Barta's bound for the XXZ model on a ring of 13

For 13 spins 1/2, H = Σ (−SᵢˣSⱼˣ − SᵢʸSⱼʸ + SᵢᶻSⱼᶻ) over 13 bonds: 1–2, 1–13, 2–3, 3–4, 4–5, 5–6, 6–7, 7–8, 8–9, 9–10, 10–11, 11–12, 12–13. Bound the lowest energy E with total Sᶻ = 1/2, and the step from E to the lowest energy with Sᶻ = 3/2.

Bounds are rounded outwards (lower ones down, upper ones up) unless marked “about”. Errors and the step's range come from the printed bounds.

Every exchange element is −1/2, though the graph has odd loops, so E ≥ min Hψ/ψ for any ψ > 0 on the 1716 configurations with 6 spins down. If a counts antiparallel bonds, ψ = 1 has Hψ/ψ = 3.25 − a. As a is at most 12 and averages 13×2×6×7/(13×12) = 7, −8.75 ≤ E ≤ −3.750.

Take ψ = tᵃ with t = 1.41. Exchanging an antiparallel bond's spins adds −½t^(the change in a) to the diagonal energy. The worst configuration at each a:
a | configurations | down spins of the worst | Hψ/ψ
12 | 13 | {1,3,5,7,9,11} | −2.75 − ½(2 + 10t⁻²) ≥ −6.265
10 | 195 | {1,2,5,7,9,11} | −1.75 − ½(2t² + 2 + 6t⁻²) ≥ −6.248
8 | 650 | {1,2,5,6,9,11} | −0.75 − ½(4t² + 2 + 2t⁻²) ≥ −6.230
6 | 650 | {1,2,5,6,9,10} | 0.25 − ½(6t²) ≥ −5.715
4 | 195 | {1,2,3,4,7,8} | 1.25 − ½(4t²) ≥ −2.727
2 | 13 | {1…6} | 2.25 − ½(2t²) ≥ 0.261
So E ≥ −6.265. Raising t worsens the row a = 10, and lowering it a = 12. Numerically, those values of a hold 51% and 30% of the true state's weight.

For comparison, H is half the sum of the stars of 2 bonds around every site, with the minima −(2 + 2)/4, so E ≥ ½(−13×1) = −6.5.

The eigenvector certifies −5.73885 ≤ E ≤ −5.73884. Barta's and Rayleigh's bounds, each optimized, with parameters counted after symmetry and errors relative to that upper end:
  tᵃ (1 parameter): −6.251 (8.9%) and −5.539 (3.5%)
  + pairs at distance 2 (2 parameters): −6.165 (7.4%) and −5.655 (1.5%)
  + all pairs (5 parameters): −5.812 (1.3%) and −5.7371 (0.030%)
Rayleigh's best t is about 1.727, and at its unrounded value Barta's bound is about −8.7.

With 5 spins down, such functions give [−5.151, −5.10919]. So by them alone the step lies between −5.151 + 5.7371 = 0.5861 and −5.10919 + 5.812 = 0.70281. That sector's eigenvector certifies [−5.10972, −5.10971], and the two eigenvectors narrow the difference to [0.62912, 0.62914].